NH⁷⁺ at a bond length of 0.6: a lower bound from the local energy, built term by term

An electron moves around two fixed nuclei on the z axis: A, of charge 7, at z = −0.3, and B, of charge 1, at z = 0.3. Its distances are a from A and b from B. E is the ground-state energy. In atomic units, without the constant Coulomb energy between A and B,
  H = −∇²/2 + V, with V = −7/a − 1/b.
A large variational calculation gives E ≈ −26.1733 (computed), and the continuum starts at 0. The task is to prove a lower bound without a basis set.

The configurations are |a − b| ≤ 0.6 ≤ a + b. Let c = (a² + b² − 0.36)/(2ab), the cosine of the angle between the directions to A and B. The lowest state is unique and has no nodes, so it is a function of a and b. With Δ = ∇²,
  |∇a|² = 1, |∇b|² = 1, ∇a·∇b = c, Δa = 2/a, Δb = 2/b.

The local energy of φ = exp(−S) is
  W = Hφ/φ = V + ΔS/2 − |∇S|²/2.
For any state ψ of this form, integration by parts gives ⟨ψ|H − W|ψ⟩ = ∫|∇ψ − ψ∇φ/φ|²/2 ≥ 0, so E ≥ inf W (Barta's inequality). Here S must be finite inside the region. It may have cusps, but no kink across a surface, which would add a delta function to W. W is concave in the coefficients of S, so optimizing them is a convex problem with one constraint for each configuration, and only a few constraints are active. Adding a multiple of f to S changes W at the rate Δf/2 − ∇S·∇f. It can raise the best bound by at most its coefficient times the sum of these rates, weighted by the active constraints' Lagrange multipliers. Limits are for ε → 0⁺. Where W diverges, the constraint is that its leading coefficient is not negative, and the rates are those of that coefficient. The rates use the printed coefficients. Multipliers and optimized values are only computed. The multipliers add up to 1, apart from those where W diverges, and negligible ones are left out. “Proved” means that W ≥ the bound, with its denominators cleared, was verified rigorously for all configurations by Bernstein subdivision. Proved bounds are rounded down, and the gaps and their percentages come from the bounds and E as printed.

Start with S = αa + βb, for which
  W = (α − 7)/a + (β − 1)/b − α²/2 − β²/2 − αβc.
With β = 1 and α = 7, E ≥ −32 is proved, which leaves a gap of 5.8 to the computed E.
At the optimum, the active constraints are:
  (1) a = 0.2, b = 0.8 (on the axis, on the side of A): W = −α²/2 − αβ − β²/2 + 5α + 5β/4 − 145/4, multiplier 1
  (2) a = 0.6 + ε, b = ε (at B): εW → β − 1, multiplier 6.8
  (3) a = ε, b = 0.6 + ε (at A): εW → α − 7, multiplier 3
Constraint (1) lies on a = b − 0.6, where
  W = (β − 1)/b − (α + β)²/2 + 5(α − 7)/(5b − 3).

Each new term comes from a scan of simple ones, with constants sized from the variational wave function. Every candidate in turn is added, with all the coefficients roughly optimized, and one is picked by how much of the gap it closes, with a penalty for a long Δf. The other candidates shown are sampled afterwards, favouring those that gain, but leaving out any that beat it or nearly tie. Pairs of the candidates shown are tried too, though some may be skipped. A pair is kept only if it looks clearly better than those tried that include the term picked and have no tiny coefficient. The search also tries dropping a term that it added earlier, or changing any constant in it. These tries are reported only when they are adopted.

Round 1. About 30 candidates are tried for a term γf, including these:
  f = ln(a² + b²), Δf = 12/(a² + b²) − 4a²/(a² + b²)² − 4b²/(a² + b²)² − 8abc/(a² + b²)².
  f = ln(0.5 + (a − b)²), Δf = 4(a − b)/(a(0.5 + (a − b)²)) − 4(a − b)/(b(0.5 + (a − b)²)) + 4(1 − c)/(0.5 + (a − b)²) + 8(a − b)²(c − 1)/(0.5 + (a − b)²)².
  f = 1/(a² + b²), Δf = −12/(a² + b²)² + 8a²/(a² + b²)³ + 8b²/(a² + b²)³ + 16abc/(a² + b²)³.
  f = 1/(a + b), Δf = −18/(25ab(a + b)³).
Two more from the sample are left out, because their weighted sums of rates are unreliable.
With all the coefficients optimized again:
  f | rates at (1), (2), (3) | weighted sum | best γ | bound
  ln(a² + b²) | −19, 0, 0 | −19 | no gain (meaning under about 1% of what is left to gain)
  ln(0.5 + (a − b)²) | −5.2, −1.4, −1.4 | −19 | −0.33 | −26.4
  1/(a² + b²) | 34, 0, 0 | 34 | no gain
  1/(a + b) | 14, −2.8, −2.8 | −13 | no gain
Keep ln(0.5 + (a − b)²), so that S = αa + βb + γ ln(0.5 + (a − b)²).
With γ = −0.33, β = 0.56 and α = 6.555, E ≥ −26.45 is proved, which leaves a gap of 0.28.
At the optimum, the active constraints are:
  (1) a = 0.194, b = 0.565 (on the side of A): multiplier 0.73
  (2) a = 0.078, b = 0.678 (on the axis, on the side of A): multiplier 0.25
  (3) a = 0.68, b = 0.08 (on the axis, on the side of B): multiplier 0.02
Constraint (3) lies on a = 0.6 + b, where
  W = (43β − 60γ − 43)/(43b) − (α + β)²/2 + 5(43α + 60γ − 301)/(43(3 + 5b)).

Round 2. About 30 candidates are tried for a term δf, including these:
  f = ln(0.5 + a), Δf = 2/(a(0.5 + a)) − 1/(0.5 + a)².
  f = ln(0.05 + (a − b)²), Δf = 4(a − b)/(a(0.05 + (a − b)²)) − 4(a − b)/(b(0.05 + (a − b)²)) + 4(1 − c)/(0.05 + (a − b)²) + 8(a − b)²(c − 1)/(0.05 + (a − b)²)².
  f = ln(0.2 + (a − b)²), Δf = 4(a − b)/(a(0.2 + (a − b)²)) − 4(a − b)/(b(0.2 + (a − b)²)) + 4(1 − c)/(0.2 + (a − b)²) + 8(a − b)²(c − 1)/(0.2 + (a − b)²)².
  f = (a − b)⁵, Δf = 10(a − b)⁴/a − 10(a − b)⁴/b + 40(1 − c)(a − b)³.
  f = ln(a + b), Δf = 2/(a(a + b)) + 2/(b(a + b)) − 2(1 + c)/(a + b)².
With all the coefficients optimized again:
  f | rates at (1), (2), (3) | weighted sum | best δ | bound
  ln(0.5 + a) | −3.6, 8.4, −5.1 | −0.63 | −0.025 | −26.430
  ln(0.05 + (a − b)²) | 8.7, −33, −32 | −2.5 | −0.014 | −26.419
  ln(0.2 + (a − b)²) | 8.75, −24.3, −23.6 | −0.16 | no gain
  (a − b)⁵ | −1.4, 7.4, −7.1 | 0.69 | 0.016 | −26.435
  ln(a + b) | −1.8, −3.4, −3.8 | −2.2 | −0.030 | −26.379
Keep ln(a + b), so that S = αa + βb + γ ln(0.5 + (a − b)²) + δ ln(a + b).
With δ = −0.03, γ = −0.33, β = 0.601 and α = 6.59, E ≥ −26.39 is proved, which leaves a gap of 0.22.
At the optimum, the active constraints are:
  (1) a = 0.246, b = 0.617 (on the side of A): multiplier 0.92
  (2) a = 0.115, b = 0.485 (between A and B, on the side of A): multiplier 0.04
  (3) a = 0.14, b = 0.74 (on the axis, on the side of A): multiplier 0.04
  (4) a = ε, b = 0.6 + ε (at A): εW → α − 60γ/43 + 5δ/3 − 7, multiplier 2.6
  (5) a = 0.6 + ε, b = ε (at B): εW → β − 60γ/43 + 5δ/3 − 1, multiplier 0.27
Constraint (2) lies on a = 0.3 + 0.5ℓ, b = 0.3 − 0.5ℓ for some ℓ, where
  W = 4γ/(0.5 + ℓ²) + 20γℓ/((0.5 + ℓ²)(3 + 5ℓ)) − 20γℓ/((0.5 + ℓ²)(3 − 5ℓ)) − 8γℓ²/(0.5 + ℓ²)² + 10(3α + 5δ − 21)/(3(3 + 5ℓ)) + 10(3β + 5δ − 3)/(3(3 − 5ℓ)) − (α − β + 4γℓ/(0.5 + ℓ²))²/2.

Round 3. About 30 candidates are tried for a term ηf, including these:
  f = 1/(a + b).
  f = ln(0.5 + a² + b²), Δf = 8(93 + 50a² + 50b²)/(25(1 + 2a² + 2b²)²).
  f = 1/(a² + b²).
  f = (a − b)²/(0.05 + (a − b)²), Δf = 8(9 − 615a² + 1230ab − 615b² + 500a⁴ − 2000a³b + 3000a²b² − 2000ab³ + 500b⁴)/(5ab(1 + 20a² − 40ab + 20b²)³).
With all the coefficients optimized again:
  f | rates at (1), (2), (3), (4), (5) | weighted sum | best η | bound
  1/(a + b) | 8.43, −29.9, 13.3, −2.78, −2.78 | −0.89 | −0.011 | −26.371
  ln(0.5 + a² + b²) | −1.1, 14, −7.5, 0, 0 | −0.75 | no gain
  1/(a² + b²) | 24, −140, 37, 0, 0 | 18 | no gain
  (a − b)²/(0.05 + (a − b)²) | −1.4, −3.8, −2.1, −0.36, −0.36 | −2.6 | −0.024 | −26.319
Keep (a − b)²/(0.05 + (a − b)²), so that S = αa + βb + γ ln(0.5 + (a − b)²) + δ ln(a + b) + η(a − b)²/(0.05 + (a − b)²).
With η = −0.024, δ = −0.03, γ = −0.325, β = 0.592 and α = 6.588, E ≥ −26.321 is proved, which leaves a gap of 0.15.
At the optimum, the active constraints are:
  (1) a = 0.13, b = 0.73 (on the axis, on the side of A): multiplier 0.48
  (2) a = 0.115, b = 0.485 (between A and B, on the side of A): multiplier 0.27
  (3) a = 0.25, b = 0.62 (on the side of A): multiplier 0.22
  (4) a = 0.27, b = 0.33 (between A and B, on the side of A): multiplier 0.03
  (5) a = 0.6 + ε, b = ε (at B): εW → β − 60γ/43 + 5δ/3 − 600η/1681 − 1, multiplier 0.18

Round 4. About 30 candidates are tried for a term ζf, including these:
  f = (a − b)⁵.
  f = ln(0.2 + (a − b)²).
  f = 1/(a + b).
  f = ab/(0.5 + ab), Δf = −2(9 − 75a² − 18ab − 75b² + 50a³b + 50ab³)/(25ab(1 + 2ab)³).
With all the coefficients optimized again:
  f | rates at (1), (2), (3), (4), (5) | weighted sum | best ζ | bound
  (a − b)⁵ | 4.1, −2.7, −0.96, −0.0094, −0.65 | 0.91 | 0.020 | −26.309
  ln(0.2 + (a − b)²) | −13.5, 17.5, 6.31, 25.9, −2.14 | 0.025 | no gain
  1/(a + b) | 13.3, −29.9, 8.50, −18.7, −2.78 | −0.88 | −0.011 | −26.311
  ab/(0.5 + ab) | −0.80, 1.1, −2.9, 0.95, 1.2 | −0.48 | no gain
Keep (a − b)⁵, so that S = αa + βb + γ ln(0.5 + (a − b)²) + δ ln(a + b) + η(a − b)²/(0.05 + (a − b)²) + ζ(a − b)⁵.
With ζ = 0.02, η = −0.025, δ = −0.03, γ = −0.324, β = 0.602 and α = 6.577, E ≥ −26.314 is proved, which leaves a gap of 0.14.
At the optimum, the active constraints are:
  (1) a = 0.223, b = 0.642 (on the side of A): multiplier 0.92
  (2) a = 0.09, b = 0.51 (between A and B, on the side of A): multiplier 0.05
  (3) a = 0.27, b = 0.33 (between A and B, on the side of A): multiplier 0.03
  (4) a = ε, b = 0.6 + ε (at A): εW → α − 60γ/43 + 5δ/3 + 0.648ζ − 600η/1681 − 7, multiplier 2.2
  (5) a = 0.6 + ε, b = ε (at B): εW → β − 60γ/43 + 5δ/3 − 0.648ζ − 600η/1681 − 1, multiplier 0.2

Round 5. Try other constants in the term (a − b)²/(0.05 + (a − b)²), written as (a − b)²/((a − b)² + k):
  k = 0.01: −26.366
  k = 0.02: −26.352
  k = 0.1: −26.286
  k = 0.3: −26.335
Keep k = 0.1, so that S = αa + βb + γ ln(0.5 + (a − b)²) + δ ln(a + b) + η(a − b)²/(0.1 + (a − b)²) + ζ(a − b)⁵.
With ζ = 0.036, η = −0.038, δ = −0.03, γ = −0.32, β = 0.6155 and α = 6.56, E ≥ −26.291 is proved, which leaves a gap of 0.12.
The search went further, but those steps are left out, as each gained little or was not proved.

In all, S = 6.56a + 0.6155b − 0.32 ln(0.5 + (a − b)²) − 0.03 ln(a + b) − 0.038(a − b)²/(0.1 + (a − b)²) + 0.036(a − b)⁵
gives E ≥ −26.291. The gap is 2.0% of the first one, and 0.45% of the binding energy. Optimized, all the terms give −26.286, and leaving out one that was added earlier would give:
  without ln(0.5 + (a − b)²): −29.5
  without ln(a + b): −26.348
  without (a − b)²/(0.1 + (a − b)²): −26.373